A lower bound worked in full for trans-1,2-disilylethylene (H₃SiCHCHSiH₃) with Si1–C1 at 2.7 Å, (4e, 4o)

The model geometry is C2h, with these bond lengths in Å: Si1–C1, Si2–C2 1.88; C1–C2 1.33; C1–H1, C2–H5 1.09; Si1–H2, Si1–H4, Si2–H7, Si2–H8 1.47; Si1–H3, Si2–H6 1.46. Angles: C2–C1–Si1 126°, H1–C1–Si1 117°, H3–Si1–C1 110°, H2–Si1–C1 109°. Dihedrals: H2–Si1–C1–C2 120°, Si2–C2–C1–Si1 180°, C2–C1–Si1–H3 0°, H5–C2–C1–Si1 0°, H1–C1–Si1–H3 180°. From there Si1–C1 is set to 2.7 Å, the pieces moving rigidly. H is the Coulomb Hamiltonian of 4 electrons in the 4 natural orbitals of a ¹A′ CASSCF/6-31G solution, with 22 inner orbitals (18 a′, 4 a″) kept full.

Orbitals (Cs labels; main atomic weights):
1 (a″): π(C1–C2); C2 2p 50%, C1 2p 48%
2 (a′): σ(Si1–C1); C1 2p 41%, Si1 3p 38%
3 (a′): σ*(Si1–C1); Si1 3p 42%, C1 2p 31%
4 (a″): π*(C1–C2); C1 2p 52%, C2 2p 47%

With E_pq = Σ_σ a†_pσ a_qσ, and leaving out the constant energy of the nuclei and inner orbitals, H = Σ h_pq E_pq + ½ Σ (pq|rs)(E_pq E_rs − δ_qr E_ps). The integrals below, rounded to whole millihartrees (mEh), define this finite model, whose lower bounds say nothing about the continuum. Those not related to them by permutation symmetry are zero.
h₁₁ = −1425, h₂₂ = −1413, h₃₃ = −1153, h₄₄ = −1180, h₁₄ = −152, h₂₃ = 278
(11|11) = 446, (22|22) = 430, (33|33) = 421, (44|44) = 483, (11|22) = 307, (11|33) = 303, (11|44) = 454, (22|33) = 413, (22|44) = 329, (33|44) = 328
(12|12) = 13, (13|13) = 11, (14|14) = 138, (23|23) = 135, (24|24) = 19, (34|34) = 17
(11|14) = 3, (11|23) = −108, (12|13) = −11, (12|24) = 15, (12|34) = −13, (13|24) = −13, (13|34) = 13, (14|22) = 84, (14|23) = −48, (14|33) = 86, (14|44) = 19, (22|23) = −70, (23|33) = −65, (23|44) = −125, (24|34) = −17

Enclose its lowest singlet energy E by a trial state and a certificate short enough to check.

Energy bounds are rounded outwards (lower ones down, upper ones up), and floors on eigenvalues and the certificate's constant are rounded down. Gaps come from the printed energies.

The determinant Φ with occupations |2200⟩ has E₀ = 2h₁₁ + 2h₂₂ + (11|11) + (22|22) + 4(11|22) − 2(12|12) = −3598. These orthogonal functions have its spin:
E₃₂²Φ/2, with coupling to Φ (23|23) = 135, lies −2h₂₂ + 2h₃₃ − (22|22) + (33|33) − 4(11|22) + 4(11|33) + 2(12|12) − 2(13|13) = 499 above it
E₄₁²Φ/2, with coupling to Φ (14|14) = 138, lies −2h₁₁ + 2h₄₄ − (11|11) + (44|44) − 4(11|22) + 4(22|44) + 2(12|12) − 2(24|24) = 603 above it
E₃₁²E₄₂²Φ/4, with coupling to Φ 0
E₃₂E₄₁Φ, with squared norm 4 and coupling to Φ −2(13|24) + 4(14|23) = −166
On Φ and these, H − E₀ has the lower triangle [0; 135, 499; 138, 0, 603; 0, 138, 135, 1114; −166, −166, −166, −166, 3216]. The coefficients 1, −0.24, −0.21, 0.06, 0.03 give E ≤ −3598 − 73.9725/1.1089 ≤ −3664.70. Full CI, which is numerically exact, gives E ≤ −3667.740, so the correlation energy E₀ − E is 69.740 mEh.

On 4 electrons, H is a sum over pairs of K = (h + h′)/3 + v, where h and h′ act on the pair's two electrons and v is their repulsion. A singlet has on average 3 singlet and 3 triplet pairs. Each costs at least K's lowest eigenvalue for its spin (the D condition). The normalized pair 11 has 2×(−1425)/3 + 446 = −504.0, and 12 has (−1425 − 1413)/3 + 307 ± 13. Here are K's blocks, as rounded lower triangles, each with a floor on its eigenvalues that was proved by exact elimination.
Singlet 11, 14, 22, 23, 33, 44: [−504.0; −67.4, −276.3; 13.0, 21.2, −512.0; −15.6, −26.0, 32.1, −307.3; 11.0, 18.4, 135.0, 39.1, −347.7; 138.0, −44.8, 19.0, −24.0, 17.0, −303.7] ≥ −590.3
Singlet 12, 13, 24, 34: [−626.0; −26.3, −545.3; 48.3, −61.0, −516.3; −61.0, 48.3, −49.3, −432.7] ≥ −652.6
Triplet 12, 13, 24, 34: [−652.0; −4.3, −567.3; −18.3, 35.0, −554.3; 35.0, −22.3, −15.3, −466.7] ≥ −660.9
Triplet 14: at least −552.4
Triplet 23: at least −577.4
So E ≥ −3×652.6 − 3×660.9 = −3940.5, a gap of 391% of the correlation energy.

Holes give the Q condition. The full shell has the Fock elements F₁₁ = −1425 + 446 + 2×307 − 13 + 2×303 − 11 + 2×454 − 138 = 987, F₂₂ = −1413 + 430 + 2×307 − 13 + 2×413 − 135 + 2×329 − 19 = 948, F₃₃ = −1153 + 421 + 2×303 − 11 + 2×413 − 135 + 2×328 − 17 = 1193, F₄₄ = −1180 + 483 + 2×454 − 138 + 2×329 − 19 + 2×328 − 17 = 1351, F₁₄ = 182 and F₂₃ = −295, and the energy tr(h + F) = −692. Its 4 holes have −F for h and the same repulsion, and form 3 singlet and 3 triplet pairs.
Singlet 11, 14, 22, 23, 33, 44: [−212.0; −81.6, −187.3; 13.0, 21.2, −202.0; −15.6, −26.0, 40.1, −165.7; 11.0, 18.4, 135.0, 47.1, −374.3; 138.0, −58.9, 19.0, −24.0, 17.0, −417.7] ≥ −490.7
Singlet 12, 13, 24, 34: [−325.0; −20.7, −412.7; 38.3, −61.0, −418.3; −61.0, 38.3, −43.7, −503.0] ≥ −533.3
Triplet 12, 13, 24, 34: [−351.0; 1.3, −434.7; −8.3, 35.0, −456.3; 35.0, −12.3, −9.7, −537.0] ≥ −545.0
Triplet 14: at least −463.4
Triplet 23: at least −435.7
So E ≥ −692 − 3×533.3 − 3×545.0 = −3926.9, a gap of 372%.

Subtracting squares first does better. Let γ_pq = ⟨E_pq⟩ and Γ_pq,rs = Σ_στ ⟨a†_pσ a†_qτ a_sτ a_rσ⟩ = Γ_qp,sr = Γ_rs,pq in a real state, so that ⟨H⟩ = Σ h_pq γ_pq + ½ Σ (pr|qs) Γ_pq,rs. ‖B‖² is ⟨B†B⟩ summed over any spin components, and P†_pq = a†_p↑a†_q↓ + a†_q↑a†_p↓ (one term if p = q).
s₁ = ‖P†₁₁ − 0.34P†₁₄ + 0.23P†₄₄‖² = 1.2841 − 1.1156γ₁₁ − 0.1685γ₄₄ + 0.8364γ₁₄ + 0.5Γ₁₁,₁₁ + 0.1156Γ₁₄,₁₄ + 0.1156Γ₁₄,₄₁ + 0.02645Γ₄₄,₄₄ − 0.68Γ₁₁,₁₄ + 0.23Γ₁₁,₄₄ − 0.1564Γ₁₄,₄₄
s₂ = ‖E₂₃ − 0.52E₁₄ + 0.3E₃₂ − 0.2E₄₁‖² = 0.04γ₁₁ + 0.09γ₂₂ + γ₃₃ + 0.2704γ₄₄ + 0.3104Γ₁₄,₄₁ + 1.09Γ₂₃,₃₂ + 0.208Γ₁₁,₄₄ − 0.712Γ₁₂,₄₃ − 1.16Γ₁₃,₄₂ + 0.6Γ₂₂,₃₃
s₃ = ‖P†₂₂ + 0.41P†₁₁ + 0.29P†₃₃ + 0.16P†₄₄‖² = 1.2778 − 0.1681γ₁₁ − γ₂₂ − 0.0841γ₃₃ − 0.0256γ₄₄ + 0.08405Γ₁₁,₁₁ + 0.5Γ₂₂,₂₂ + 0.04205Γ₃₃,₃₃ + 0.0128Γ₄₄,₄₄ + 0.41Γ₁₁,₂₂ + 0.1189Γ₁₁,₃₃ + 0.0656Γ₁₁,₄₄ + 0.29Γ₂₂,₃₃ + 0.16Γ₂₂,₄₄ + 0.0464Γ₃₃,₄₄
s₄ = ‖E₁₂ − 0.44E₄₃ − 0.34E₁₃‖² = γ₂₂ + 0.3092γ₃₃ − 0.68γ₂₃ + Γ₁₂,₂₁ + 0.1156Γ₁₃,₃₁ + 0.1936Γ₃₄,₄₃ − 0.68Γ₁₂,₃₁ − 0.88Γ₁₃,₂₄ + 0.2992Γ₁₃,₃₄
s₅ = ‖P†₁₁ − 0.43P†₂₂ + 0.21P†₄₄ − 0.05P†₃₃‖² = 1.2315 − γ₁₁ − 0.1849γ₂₂ − 0.0025γ₃₃ − 0.0441γ₄₄ + 0.5Γ₁₁,₁₁ + 0.09245Γ₂₂,₂₂ + 0.00125Γ₃₃,₃₃ + 0.02205Γ₄₄,₄₄ − 0.43Γ₁₁,₂₂ − 0.05Γ₁₁,₃₃ + 0.21Γ₁₁,₄₄ + 0.0215Γ₂₂,₃₃ − 0.0903Γ₂₂,₄₄ − 0.0105Γ₃₃,₄₄
s₆ = ‖P†₂₂ + 0.6P†₂₃ + 0.24P†₃₃‖² = 1.7776 − 1.36γ₂₂ − 0.4176γ₃₃ − 1.488γ₂₃ + 0.5Γ₂₂,₂₂ + 0.36Γ₂₃,₂₃ + 0.36Γ₂₃,₃₂ + 0.0288Γ₃₃,₃₃ + 1.2Γ₂₂,₂₃ + 0.24Γ₂₂,₃₃ + 0.288Γ₂₃,₃₃
s₇ = ‖E₂₄ + 0.26E₂₁‖² = 0.0676γ₁₁ + γ₄₄ + 0.52γ₁₄ + 0.0676Γ₁₂,₂₁ + Γ₂₄,₄₂ + 0.52Γ₁₂,₂₄
s₈ = ‖E₁₃ + 0.31E₁₂ − 0.07E₄₃‖² = 0.0961γ₂₂ + 1.0049γ₃₃ + 0.62γ₂₃ + 0.0961Γ₁₂,₂₁ + Γ₁₃,₃₁ + 0.0049Γ₃₄,₄₃ + 0.62Γ₁₂,₃₁ − 0.0434Γ₁₃,₂₄ − 0.14Γ₁₃,₃₄
s₉ = ‖E₁₄ + 0.54E₂₃ + 0.19E₄₁ + 0.06E₃₂‖² = 0.0361γ₁₁ + 0.0036γ₂₂ + 0.2916γ₃₃ + γ₄₄ + 1.0361Γ₁₄,₄₁ + 0.2952Γ₂₃,₃₂ + 0.38Γ₁₁,₄₄ + 0.3252Γ₁₂,₄₃ + 1.1028Γ₁₃,₄₂ + 0.0648Γ₂₂,₃₃

In ⟨H⟩ − 176s₁ − 106s₂ − 48s₃ − 39.1s₄ − 23s₅ − 44s₆ − 35.5s₇ − 11.6s₈ − 16s₉, these coefficients change:
constant: −1.2841×176 − 1.2778×48 − 1.2315×23 − 1.7776×44 ≥ −393.88
γ₁₁: −1425 + 1.1156×176 − 0.04×106 + 0.1681×48 + 23 − 0.0676×35.5 − 0.0361×16 ≈ −1204.8
γ₂₂: −1413 − 0.09×106 + 48 − 39.1 + 0.1849×23 + 1.36×44 − 0.0961×11.6 − 0.0036×16 ≈ −1350.72
γ₃₃: −1153 − 106 + 0.0841×48 − 0.3092×39.1 + 0.0025×23 + 0.4176×44 − 1.0049×11.6 − 0.2916×16 ≈ −1264.94
γ₄₄: −1180 + 0.1685×176 − 0.2704×106 + 0.0256×48 + 0.0441×23 − 35.5 − 16 ≈ −1228.26
γ₁₄: −304 − 0.8364×176 − 0.52×35.5 ≈ −469.67
γ₂₃: 556 + 0.68×39.1 + 1.488×44 − 0.62×11.6 ≈ 640.87
Γ₁₁,₁₁: 223 − 0.5×176 − 0.08405×48 − 0.5×23 ≈ 119.47
Γ₁₂,₂₁: 13 − 39.1 − 0.0676×35.5 − 0.0961×11.6 ≈ −29.61
Γ₁₃,₃₁: 11 − 0.1156×39.1 − 11.6 ≈ −5.12
Γ₁₄,₁₄: 454 − 0.1156×176 ≈ 433.65
Γ₁₄,₄₁: 138 − 0.1156×176 − 0.3104×106 − 1.0361×16 ≈ 68.17
Γ₂₂,₂₂: 215 − 0.5×48 − 0.09245×23 − 0.5×44 ≈ 166.87
Γ₂₃,₂₃: 413 − 0.36×44 = 397.16
Γ₂₃,₃₂: 135 − 1.09×106 − 0.36×44 − 0.2952×16 ≈ −1.1
Γ₂₄,₄₂: 19 − 35.5 = −16.5
Γ₃₃,₃₃: 210.5 − 0.04205×48 − 0.00125×23 − 0.0288×44 ≈ 207.19
Γ₃₄,₄₃: 17 − 0.1936×39.1 − 0.0049×11.6 ≈ 9.37
Γ₄₄,₄₄: 241.5 − 0.02645×176 − 0.0128×48 − 0.02205×23 ≈ 235.72
Γ₁₁,₁₄: 6 + 0.68×176 = 125.68
Γ₁₁,₂₂: 13 − 0.41×48 + 0.43×23 = 3.21
Γ₁₁,₃₃: 11 − 0.1189×48 + 0.05×23 ≈ 6.44
Γ₁₁,₄₄: 138 − 0.23×176 − 0.208×106 − 0.0656×48 − 0.21×23 − 0.38×16 ≈ 61.41
Γ₁₂,₂₄: 30 − 0.52×35.5 = 11.54
Γ₁₂,₃₁: −22 + 0.68×39.1 − 0.62×11.6 ≈ −2.6
Γ₁₂,₄₃: −96 + 0.712×106 − 0.3252×16 ≈ −25.73
Γ₁₃,₂₄: −26 + 0.88×39.1 + 0.0434×11.6 ≈ 8.91
Γ₁₃,₃₄: 26 − 0.2992×39.1 + 0.14×11.6 ≈ 15.93
Γ₁₃,₄₂: −96 + 1.16×106 − 1.1028×16 ≈ 9.32
Γ₁₄,₄₄: 38 + 0.1564×176 ≈ 65.53
Γ₂₂,₂₃: −140 − 1.2×44 = −192.8
Γ₂₂,₃₃: 135 − 0.6×106 − 0.29×48 − 0.0215×23 − 0.24×44 − 0.0648×16 ≈ 45.39
Γ₂₂,₄₄: 19 − 0.16×48 + 0.0903×23 ≈ 13.4
Γ₂₃,₃₃: −130 − 0.288×44 ≈ −142.67
Γ₃₃,₄₄: 17 − 0.0464×48 + 0.0105×23 ≈ 15.01
Sharing each, unrounded, among its equal moments gives new integrals, and a new K.
Singlet 11, 14, 22, 23, 33, 44: [−564.27; −21.83, −309.19; 3.21, 21.21, −566.73; −15.56, −26.00, 14.72, −475.83; 6.44, 18.38, 45.39, 50.17, −428.92; 61.41, −64.37, 13.40, −24.04, 15.01, −347.40] ≥ −582.14
Singlet 12, 13, 24, 34: [−574.46; −2.49, −525.37; 11.49, 9.11, −547.16; −25.87, 15.68, −35.19, −493.70] ≥ −582.14
Triplet 12, 13, 24, 34: [−515.23; 0.11, −515.13; 0.05, −0.20, −514.16; −0.13, 0.24, −1.19, −512.44] ≥ −515.33
Triplet 14: at least −445.55
Triplet 23: at least −473.63
So E ≥ −393.88 − 3×582.14 − 3×515.33 = −3686.29, a gap of 27%, and with the short trial state −3686.29 ≤ E ≤ −3664.70.

What each square buys, with the weights optimized afresh each time:
square | E ≥ with those up to it | E ≥ with all but it
s₁ | −3787.3 | −3737.5
s₂ | −3739.3 | −3769.5
s₃ | −3728.1 | −3710.3
s₄ | −3723.6 | −3715.2
s₅ | −3710.3 | −3698.1
s₆ | −3694.2 | −3705.1
s₇ | −3690.3 | −3693.5
s₈ | −3686.5 | −3690.3
s₉ | −3685.8 | −3686.5

A semidefinite program over all squares of aa, a†a† and a†a (DQG) certifies −3670.77 (a gap of 4.3%, in 0.03 s). Adding T1 and T2′, the sums of two squares of cubic operators whose three-electron terms cancel, gives −3667.893 (a gap of 0.22%, in 0.07 s).